Young-diagram inequalities for the SU(5) diamond chain with bonds between its nodes

For each n ∈ ℤ, the sites aₙ, bₙ and cₙ have five states (colours), P swaps two sites, and

H = Σₙ [2 [P(aₙ, bₙ) + P(aₙ, cₙ) + P(bₙ, aₙ₊₁) + P(cₙ, aₙ₊₁)] + P(bₙ, cₙ) + 3 P(aₙ, aₙ₊₁)].

Bound the ground-state energy per cell, e, in exact rationals.

Bounds and percentage ranges are rounded outwards (lower ends down, upper ends up), but values after ≈ are rounded to the nearest. The gap and percentages come from the printed bounds.

Averaged over n, let x = ⟨P(aₙ, bₙ) + P(aₙ, cₙ) + P(bₙ, aₙ₊₁) + P(cₙ, aₙ₊₁)⟩/4, y = ⟨P(bₙ, cₙ)⟩ and z = ⟨P(aₙ, aₙ₊₁)⟩, so that e = 8x + y + 3z. A block here is two groups of sites, with one coupling inside each and one between them. The sum P(A) of all swaps in a group equals Σ(column − row) over the boxes of its Young diagram, which has at most five rows and is written by row lengths. The swaps across are P(A; B) = P(A ∪ B) − P(A) − P(B), and α⊗β → γ gives the diagrams of A, B and A ∪ B. A block's lowest level, averaged over its images under the lattice's symmetries, is a linear inequality on the means, and a linear program combines these.

Single bonds give x ≥ −1, y ≥ −1 and z ≥ −1, so e ≥ −8 − 1 − 3 = −12. Such blocks of three, four or five gain nothing in x, y and z alone.

Blocks of six sites:
- P(a₁, b₁, c₁, b₂, c₂; a₂) is least for [2111]⊗[1] → [21111], at −9 + 5 = −4, so 4x + z ≥ −4 (the last optimum had −5).
- P(a₁, b₁, c₁, b₂, a₃; a₂) is least for [2111]⊗[1] → [21111], at −9 + 5 = −4, so 3x + 2z ≥ −4 (was −5).
Then e = (7/5)(4x + z) + (4/5)(3x + 2z) + y ≥ −28/5 − 16/5 − 1 = −49/5 = −9.8. An optimal point is x = −4/5, y = −1, z = −4/5.

Bring in the uncoupled p = ⟨P(bₙ, cₙ₊₁) + P(cₙ, bₙ₊₁)⟩/2, q = ⟨P(bₙ, bₙ₊₁) + P(cₙ, cₙ₊₁)⟩/2, r = ⟨P(aₙ, bₙ₊₁) + P(aₙ, cₙ₊₁) + P(bₙ, aₙ₊₂) + P(cₙ, aₙ₊₂)⟩/4 and t = ⟨P(aₙ, aₙ₊₂)⟩, which must cancel in the end:
- 4P(a₁, b₁, b₂, c₂; a₂) − P(a₁, b₁, b₂, c₂) is least for [1111]⊗[1] → [11111], at 4(−10 + 6) − (−6) = −10, tied with [211]⊗[1] → [2111], [31]⊗[1] → [311] and [4]⊗[1] → [41], so 11x − y + 4z − p − q − 2r ≥ −10.
- P(a₁, b₁, c₁, a₂, b₂, c₂) is least in [21111], at −1 − 2 − 3 − 4 + 1 = −9, so 6x + 2y + z + 2p + 2q + 2r ≥ −9.
- P(a₁, b₁, c₁, a₂, b₂, a₃) is least in [21111], at −1 − 2 − 3 − 4 + 1 = −9, so 6x + y + 2z + p + q + 3r + t ≥ −9.
- 4P(a₁, b₁, b₂, a₃; a₂) − P(a₁, b₁, b₂, a₃) is least for [1111]⊗[1] → [11111], at 4(−10 + 6) − (−6) = −10, tied with [211]⊗[1] → [2111], [31]⊗[1] → [311] and [4]⊗[1] → [41], so 6x + 8z − q − 2r − t ≥ −10.
- 2P(c₁, b₂; a₂) − P(c₁, b₂) is least for [11]⊗[1] → [111], at 2(−3 + 1) − (−1) = −3, tied with [2]⊗[1] → [21], so 4x − p ≥ −3.
- 2P(b₁, b₂; a₂) − P(b₁, b₂) is least for [11]⊗[1] → [111], at 2(−3 + 1) − (−1) = −3, tied with [2]⊗[1] → [21], so 4x − q ≥ −3.
Then e = (122/425)(11x − y + 4z − p − q − 2r) + (87/425)(6x + 2y + z + 2p + 2q + 2r) + (14/85)(6x + y + 2z + p + q + 3r + t) + (14/85)(6x + 8z − q − 2r − t) + (122/425)(4x − p) + (52/425)(4x − q) + (303/425)y ≥ −244/85 − 783/425 − 126/85 − 28/17 − 366/425 − 156/425 − 303/425 = −4158/425 ≈ −9.7835. An optimal point is x = −341/425, y = −1, z = −67/85, p = −89/425, q = −89/425, r = −7/25, t = −149/425.

All two-group blocks of up to six among seven consecutive sites (ordered a₁, b₁, c₁, a₂, …), with 9 unknowns, stay at −4158/425. The uncoupled p, q, r and t were picked with hindsight, by trying subsets of the means in this program's certificate.

From above, take products of antisymmetrized blocks. A swap is −1 inside one, and between blocks its mean is the chance of equal colours. Periods of 1, 2, 3 and 4 cells were searched.
- Single sites, repeated every two cells: give colour 1 to a₁, colour 2 to b₁, b₂, colour 3 to c₁, c₂ and colour 4 to a₂. Then x = 0, y = 0 and z = 0, so e ≤ 0.
- Pairs, repeated every four cells: antisymmetrize b₁c₁ in colours {1, 2}, a₂b₂ in colours {3, 4}, c₂a₃ in colours {1, 5}, b₃c₃ in colours {2, 3}, a₄b₄ in colours {1, 4} and c₄a₅ in colours {3, 5}. Then x = (12×0 − 4×1)/16 = −1/4, y = (−2×1 + 2×0)/4 = −1/2 and z = (2×1/4 + 2×0)/4 = 1/8, so e ≤ −17/8 = −2.125.
- Up to five sites, repeated every three cells: antisymmetrize a₁b₁c₁a₂ in colours {1, 2, 3, 4} and b₂c₂a₃b₃c₃ in a singlet. Then x = (−8×1 + 4×1/5)/12 = −3/5, y = −1 and z = (−1 + 2×1/5)/3 = −1/5, so e ≤ −32/5 = −6.4.

Numerically, weighted clusters of 7 sites certify e ≥ −8.586 (0.2 s for the best cluster tried), and a matrix-product state of bond dimension 32 certifies e ≤ −7.563 (38 s). The gap between the rational bounds −4158/425 and −32/5 is 3.38, about 34% of the best upper bound's depth below the infinite-temperature energy of 2.4. By the numerical bounds, the rational lower bound's own error is 35 to 66% of that gap.

The matrix-product state has x = −0.6914, y = −0.9970, z = −0.3452, p = 0.0194, q = 0.0197, r = 0.2223 and t = 0.2339 (uncertified). Its excess over −4158/425, which includes its own error, is the sum of each inequality's slack times its multiplier:

inequality | slack | multiplier | product
11x − y + 4z − p − q − 2r ≥ −10 | 1.5271 | 122/425 | 0.4384
6x + 2y + z + 2p + 2q + 2r ≥ −9 | 3.0352 | 87/425 | 0.6213
6x + y + 2z + p + q + 3r + t ≥ −9 | 4.1041 | 14/85 | 0.6760
6x + 8z − q − 2r − t ≥ −10 | 2.3918 | 14/85 | 0.3939
4x − p ≥ −3 | 0.2150 | 122/425 | 0.0617
4x − q ≥ −3 | 0.2147 | 52/425 | 0.0263
y ≥ −1 | 0.0030 | 303/425 | 0.0021

These products, from the rounded means, add up to 2.2197.

With coupling J on the z bonds, e = 8x + y + Jz. Keep to coupled pairs. Other blocks then matter too:
- 2P(a₁, a₂; b₁) − P(a₁, a₂) is least for [11]⊗[1] → [111], at 2(−3 + 1) − (−1) = −3, tied with [2]⊗[1] → [21], so 4x − z ≥ −3.

J | optimal x, y, z | e ≥
0 to 2 | −7/8, −1, −1/2 | −8 − (1/2)J
2 to 16/3 | −4/5, −1, −4/5 | −37/5 − (4/5)J
16/3 to 8 | −2/3, −1, −1 | −19/3 − J